Weighted cluster bounds for the ionic Hubbard model on a chain with four-rings and six sites per cell at n = 11/12

Spin-½ electrons move on an infinite one-dimensional lattice with sites A, B, C, D, E and F in each cell. Each cell's bonds, with the far end's cell offset in brackets, are of four types:
  α: A–B, A–C
  β: A–D, D–A(1)
  γ: B–F, E–C(1)
  δ: D–E, D–F
Coordination numbers are 4 for A and D, and 2 for B, C, E and F.

  H = −Σ_bonds t T_ij + Σ_sites [U d_i + ε n_i],

with T_ij = Σ_σ (c†_iσ c_jσ + h.c.), n_i = n_i↑ + n_i↓ and d_i = n_i↑ n_i↓. Here t = 1 and U = 16; ε = 1 on A, E and F; ε = −1 on B, C and D. There are n = 11/12 electrons per site, or 11/2 per cell, and e is the ground-state energy per site. How well do clusters of 2 to 7 sites, and stars, bound e from below?

Bounds are rounded outwards (lower ones down, upper ones up), and levels are rounded down unless marked “about”. Unless stated otherwise, gaps and percentages come from the printed numbers.

Single bonds. Sharing each site's terms equally among its bonds writes H − μ Σ n_i, with μ = 1.3, as a sum of two-site operators h.
  α, 2 per cell (1 = A, 2 = B): h = −T_12 + 4 d_1 + 8 d_2 − 0.075 n_1 − 1.15 n_2. With N = 0 to 4 electrons the lowest levels are 0, −1.7479, −1.8416, 2.3908 and 9.55.
  β, 2 per cell (1 = A, 2 = D): h = −T_12 + 4(d_1 + d_2) − 0.075 n_1 − 0.575 n_2. The levels are 0, −0.325 − 0.25√17 ≥ −1.3558, −1.4861, 3.025 − 0.25√17 ≥ 1.9942 and 6.7.
  γ, 2 per cell (1 = B, 2 = F): h = −T_12 + 8(d_1 + d_2) − 1.15 n_1 − 0.15 n_2. The levels are 0, −0.65 − 0.5√5 ≥ −1.7681, −1.7785, 6.05 − 0.5√5 ≥ 4.9319 and 13.4.
  δ, 2 per cell (1 = D, 2 = E): h = −T_12 + 4 d_1 + 8 d_2 − 0.575 n_1 − 0.15 n_2. The levels are 0, −1.3849, −1.4136, 2.4845 and 10.55.
A cell has ⟨Σ n_i⟩ = 5.5, so e ≥ [2 × (−1.8416) + 2 × (−1.4861) + 2 × (−1.7785) + 2 × (−1.4136) + 1.3 × 5.5]/6 = −0.9816.

Stars. Give each site its own terms, with μ = 3.5, and half of each of its bonds. Its neighbours then enter through a single orbital 2, with hopping ½√(Σt²).
  A: Σt² = 4 × 1², so h = −T_12 + 16 d_1 − 2.5 n_1, with lowest level −3.2548 at N = 2.
  B and C: Σt² = 2 × 1², so h = −√0.5 T_12 + 16 d_1 − 4.5 n_1, with lowest level −4.7935 at N = 2.
  D: Σt² = 4 × 1², so h = −T_12 + 16 d_1 − 4.5 n_1, with lowest level −5.0611 at N = 2.
  E and F: Σt² = 2 × 1², so h = −√0.5 T_12 + 16 d_1 − 2.5 n_1, with lowest level −2.9150 at N = 2.
So e ≥ [−3.2548 + 2 × (−4.7935) − 5.0611 + 2 × (−2.9150) + 3.5 × 5.5]/6 ≥ −0.7472.

Upper bounds come from trial states. Uncorrelated sites, filled at random so as to minimize just the on-site terms, have energy −1/12. A Hartree–Fock state in a doubled cell (local spins up to 0.49, a net spin of 0.05 per site, densities that differ by up to 0.71 on equivalent sites) gives e ≤ −0.3095. Matrix-product states of bond dimension 16, 40 and 100 give e ≤ −0.3920, −0.3990 and −0.3999. A gap is the distance from a lower bound to −0.3999, relative to the energy −1/12 + 0.3999 ≈ 0.3166 gained over the uncorrelated sites.

Anderson's clusters. Averaging a ground state over the lattice's symmetries keeps its energy and gives equivalent terms equal means. The equivalent sites are B ~ C and E ~ F. So if a cluster operator h has the same total coefficient, for each type of term, as one cell of H − μ Σ n_i, then 6e − 5.5μ = ⟨h⟩, which is at least the lowest level λ of h over all sectors of particle number and Sᶻ. Each bound has its own best μ, and a cluster's means refer to a mixture of the lowest states of h with the right density. Several clusters (I, II, …) may share h, and then their λ add. In equal sharing, each of them counts once for every symmetric copy that it has per cell. The table gives the lower bound on e when each total is shared equally, and when the shares are optimized. Sites are named by position, so B1 is site B of cell 1.
row | sites | shape | bonds | largest sector | equal weights | optimized | gap | seconds
(a) | A0 B0 F0; A0 D0 F0 | path; path | 1α 1γ; 1β 1δ | 9 | −0.6940 | −0.6715 | 86% | 0.2
(b) | A0 B0 D0 F0 | 4-ring | 1α 1β 1γ 1δ | 36 | −0.5150 | −0.5150 | 36% | <0.1
(c) | A0 B0 C0 D0 F0 | 4-ring, one dangling site | 2α 1β 1γ 1δ | 100 | −0.5326 | −0.5079 | 34% | 0.2
(d) | A0 B0 C0 D0 E0 F0 | 4-ring, two dangling sites | 2α 1β 1γ 2δ | 400 | −0.5595 | −0.4931 | 29% | 0.4
(e) | A0 B0 D0 E0 F0 A1 | 4-ring, two dangling sites | 1α 2β 1γ 2δ | 400 | −0.4963 | −0.4598 | 19% | 0.5
(f) | A0 B0 D0 E0 F0 A1 C1 | two 4-rings | 2α 2β 2γ 2δ | 1225 | −0.4396 | −0.4396 | 13% | 0.5
With equal weights (c) and (d) each lose to some smaller cluster.

Number the sites as listed, from 1. Row (a) has bonds α 12, γ 23 in I and β 12, δ 23 in II. Its optimized weights, at μ = 2.51, round to
  h on I = −2 T_12 − 2 T_23 + 6.61 d_1 + 32 d_2 + 14.33 d_3 − 0.53 n_1 − 7.02 n_2 − 1.12 n_3.
  h on II = −2 T_12 − 2 T_23 + 9.39 d_1 + 16 d_2 + 17.67 d_3 − 0.98 n_1 − 3.51 n_2 − 1.9 n_3.
With 0, 1, 2, … electrons the lowest levels are about 0.00, −8.12, −9.865, −9.869, −3.51, 10.09, 35.60 on I; 0.00, −5.50, −7.967, −7.965, 0.30, 13.47, 30.28 on II. The proved minima give e ≥ [−9.8695 − 7.9669 + 2.51 × 5.5]/6 = −0.6719. A separate certificate, not shown, has less rounded coefficients, and its own minima over all particle numbers give −0.6715.

Row (c) has bonds α 12 13, β 14, γ 25, δ 45. Its optimized weights, at μ = 2.14, round to
  h = −1.55 T_12 − 0.45 T_13 − 2 T_14 − 2 T_25 − 2 T_45 + 16 d_1 + 28.59 d_2 + 3.41 d_3 + 16 d_4 + 32 d_5 − 1.14 n_1 − 5.07 n_2 − 1.21 n_3 − 3.14 n_4 − 2.28 n_5.
The levels are about 0.00, −7.07, −12.23, −13.65, −14.819, −14.816, −12.59, 0.12, 15.97, 39.77, 70.32. The proved minimum gives e ≥ [−14.8187 + 2.14 × 5.5]/6 ≥ −0.5082. A separate certificate with less rounded coefficients gives −0.5079.

Row (d) has bonds α 12 13, β 14, γ 26, δ 45 46. Its optimized weights, at μ = 2.13, round to
  h = −1.71 T_12 − 0.29 T_13 − 2 T_14 − 2 T_26 − 0.44 T_45 − 1.56 T_46 + 16 d_1 + 30.17 d_2 + 1.83 d_3 + 16 d_4 + 2.94 d_5 + 29.06 d_6 − 1.13 n_1 − 5.69 n_2 − 0.57 n_3 − 3.13 n_4 − 0.35 n_5 − 1.91 n_6.
The levels are about 0.00, −7.32, −12.35, −13.65, −14.32, −14.674, −14.673, −13.39, −10.78, 1.85, 17.74, 42.03, 70.44. The proved minimum gives e ≥ [−14.6736 + 2.13 × 5.5]/6 = −0.4931.

Row (e) has bonds α 12, β 13 36, γ 25, δ 34 35. In its certificate, at μ = 2.11, h is the sum over rows of the coefficient times the average of the operators.
operators | equal share | mean at equal shares (uncertified) | optimized coefficient, rounded
T_ij on β bonds, total −2:
  T_13 | 1/2 | 0.44 | −1.23
  T_36 | 1/2 | 0.54 | −0.77
T_ij on δ bonds, total −2:
  T_34 | 1/2 | 0.32 | −0.48
  T_35 | 1/2 | 0.21 | −1.52
d_i on A, total 16:
  d_1 | 1/2 | 0.02 | 12.64
  d_6 | 1/2 | 0.01 | 3.36
d_i on E and F, total 32:
  d_4 | 1/2 | 0.003 | 2.77
  d_5 | 1/2 | 0.01 | 29.23
n_i on A, total −1.11:
  n_1 | 1/2 | 0.66 | −0.79
  n_6 | 1/2 | 0.98 | −0.32
n_i on E and F, total −2.22:
  n_4 | 1/2 | 0.99 | −0.25
  n_5 | 1/2 | 0.85 | −1.97
The terms that leave no choice add −2 T_12 − 2 T_25 + 32 d_2 + 16 d_3 − 6.22 n_2 − 3.11 n_3.
The levels are about 0.00, −7.70, −12.40, −13.81, −14.27, −14.364, −14.364, −11.83, −8.72, 3.03, 16.65, 41.84, 70.68. The proved minimum gives e ≥ [−14.3641 + 2.11 × 5.5]/6 ≥ −0.4599. A separate certificate with less rounded coefficients gives −0.4598. Equal weights let ⟨n_6⟩ exceed ⟨n_1⟩ by 0.32, and the optimum brings both to about 0.75.

Reweighting (e) gains 0.0365, or 38% of its gap at equal weights. By the unrounded bounds of separate runs, reweighting only n_i gives 21% of that gain, only d_i gives 12% and only T_ij gives 5%. Reweighting all but n_i gives 28%, all but d_i gives 36% and all but T_ij gives 50%.

The gap 0.0599 of (e) splits among the terms of H by the difference of their uncertified means:
term | coefficient per site | mean in the bound | in the best trial state | part of the gap
T_ij on α bonds | −1/3 | 0.4822 | 0.3172 | 0.055
T_ij on β bonds | −1/3 | 0.6490 | 0.4940 | 0.052
T_ij on δ bonds | −1/3 | 0.3152 | 0.3358 | −0.007
d_i on A | 8/3 | 0.0153 | 0.0089 | −0.017
d_i on B and C | 16/3 | 0.0123 | 0.0110 | −0.007
d_i on D | 8/3 | 0.0219 | 0.0190 | −0.008
n_i on B and C | −1/3 | 0.9689 | 0.9788 | −0.003
n_i on D | −1/6 | 0.9083 | 0.9159 | −0.001
n_i on E and F | 1/3 | 0.9530 | 0.9390 | −0.005
Three smaller terms, not listed, make up 0.0005.

Result: −0.4396 ≤ e ≤ −0.3999, a gap of 13%. The lower bound comes from row (f), by a separate certificate that is not shown. The best mean-field energy found, −0.3095, is too high by 0.0904 to 0.1301.